How much charge puts LiHe⁴⁺'s 4fφ level at −0.5?

An electron in ℝ³ has H = −½Δ − λ(3/r_A + 2/r_B) in atomic units, with A and B fixed 1 apart. 4fφ is the lowest level with axial angular momentum 3. We enclose the coupling λ at which its energy is −0.5.

Bounds are rounded outwards (lower ones down, upper ones up), and the denominator ⟨P·WP⟩ is rounded down. Gaps come from the printed bounds.

Put ξ = r_A+r_B, η = r_B−r_A and ψ = (x+iy)³e^(−0.5ξ)P(ξ,η), with AB along z. Times 2r_Ar_B, the equation becomes LP = λWP, with W = 5ξ + η ≥ 4 and
LP = −(ξ²−1)(P_ξξ − P_ξ) − 8ξ(P_ξ − 0.5P) − (1−η²)(P_ηη − 0.25P) + 8ηP_η.
L is symmetric for the weight [(ξ²−1)(1−η²)]³e^(−ξ), under which ξ and η are independent, with ⟨ξ⟩ = 266/37, ⟨ξ²⟩ = 2165/37, ⟨ξ³⟩ = 19714/37, ⟨ξ⁴⟩ = 198773/37, ⟨η²⟩ = 1/9, ⟨η⁴⟩ = 1/33, ⟨η⁶⟩ = 5/429 and ⟨η⁸⟩ = 7/1287.

λ is the lowest eigenvalue of this problem, and Temple's bound needs a floor ρ under the second. The values of 1/λ are the eigenvalues of the attraction relative to −½Δ + 0.5. For one charge Z they are Z times 1/4 (once), 1/5, 1/6, …, from hydrogen's levels at m = 3. By Weyl's inequality, the sum's second is at most A's second plus B's first. So 1/λ₂ ≤ (3)(1/5) + (2)(1/4), and ρ = 10/11 will do. Adding the two top ones already gives λ ≥ 4/5.

L acts as
L(1) = 0.25 + 4ξ − 0.25η²,
L(η) = 8.25η + 4ξη − 0.25η³,
L(ξ) = −1 − 7.75ξ + 5ξ² − 0.25ξη²,
L(η²) = −2 + 18.25η² + 4ξη² − 0.25η⁴,
so P = 150 + ξ + 15η + 3η² has LP = 30.5 + 592.25ξ + 123.75η + 5ξ² + 60ξη + 17.25η² + 11.75ξη² − 3.75η³ − 0.75η⁴ and WP = 750ξ + 150η + 5ξ² + 76ξη + 15η² + 15ξη² + 3η³.
Then ⟨P·LP⟩/⟨P·WP⟩ ≈ 728909.3/904442.8, the mean, is between 0.80592 and 0.80593, so λ ≤ 0.80593. The residual f = LP − 0.81WP is
30.5 − 15.25ξ + 2.25η + 0.95ξ² − 1.56ξη + 5.1η² − 0.4ξη² − 6.18η³ − 0.75η⁴.
Averaged over η, f² is about 964.30 − 949.86ξ + 293.18ξ² − 29.059ξ³ + 0.90250ξ⁴, and its exact coefficients give ⟨f²⟩ ≤ 656. The variance is at most ⟨f²/W⟩/⟨P·WP⟩, and W ≥ 4 puts that under 656/(4×904442.8) ≤ 0.000182. Temple's bound, mean − variance/(ρ − mean), is λ ≥ 0.80592 − 0.000182/(10/11 − 0.80593) ≥ 0.8041.

Goerisch's device recovers what W ≥ 4 wastes: for any polynomial w, ⟨f²/W⟩ ≤ 2⟨fw⟩ − ⟨Ww²⟩ + ⟨(f−Ww)²⟩/4. From 164 at w = 0, the best w of degrees (0,1) in ξ and η gives 58.3 (λ ≥ 0.80529), (1,2) gives 23.2 (λ ≥ 0.80567), (1,4) gives 23.2 (λ ≥ 0.80567), (2,6) gives 19.7 (λ ≥ 0.80570) and (4,8) gives 18.6 (λ ≥ 0.80572).

At w = 0, dropping any term but the 150 from 150 + ξ + 15η + 3η² leaves [0.7997, 0.8062] without 15η, [0.8033, 0.8060] without ξ and [0.8040, 0.8060] without 3η².

Lehmann's method maximizes Temple's bound over all P of given degrees in ξ and η, still with ρ = 10/11. The small w has the same degrees as P, and the large w, which the gap refers to, one more in ξ and two more in η. Each row raises whichever degree turns out to help more.
degrees | λ ≥ (small w) | λ ≥ (large w) | λ ≤ | gap/λ | time
(0,0) | 0.80085 | 0.80532 | 0.80619 | 0.11% | 2 ms
(0,1) | 0.80544 | 0.80580 | 0.80594 | 0.017% | 3 ms
(1,1) | 0.805719 | 0.805868 | 0.805911 | 0.0053% | 6 ms
(2,1) | 0.805766 | 0.805884 | 0.805909 | 0.0031% | 10 ms
(2,2) | 0.8058887 | 0.8058983 | 0.8059055 | 0.00089% | 20 ms
(3,2) | 0.8058997 | 0.8059027 | 0.8059052 | 0.00031% | 40 ms
(4,2) | 0.80590299 | 0.80590416 | 0.80590512 | 0.00012% | 60 ms
(5,2) | 0.80590405 | 0.80590468 | 0.80590511 | 5.3×10⁻⁵% | 0.1 s

By scaling, charges 3 and 2 at the distance λ have the energy (−0.5)/λ². By the virial theorem, distance times energy falls as they part, so LiHe⁴⁺ at 1 has 4fφ below (−0.5)/0.805906 ≤ −0.6204.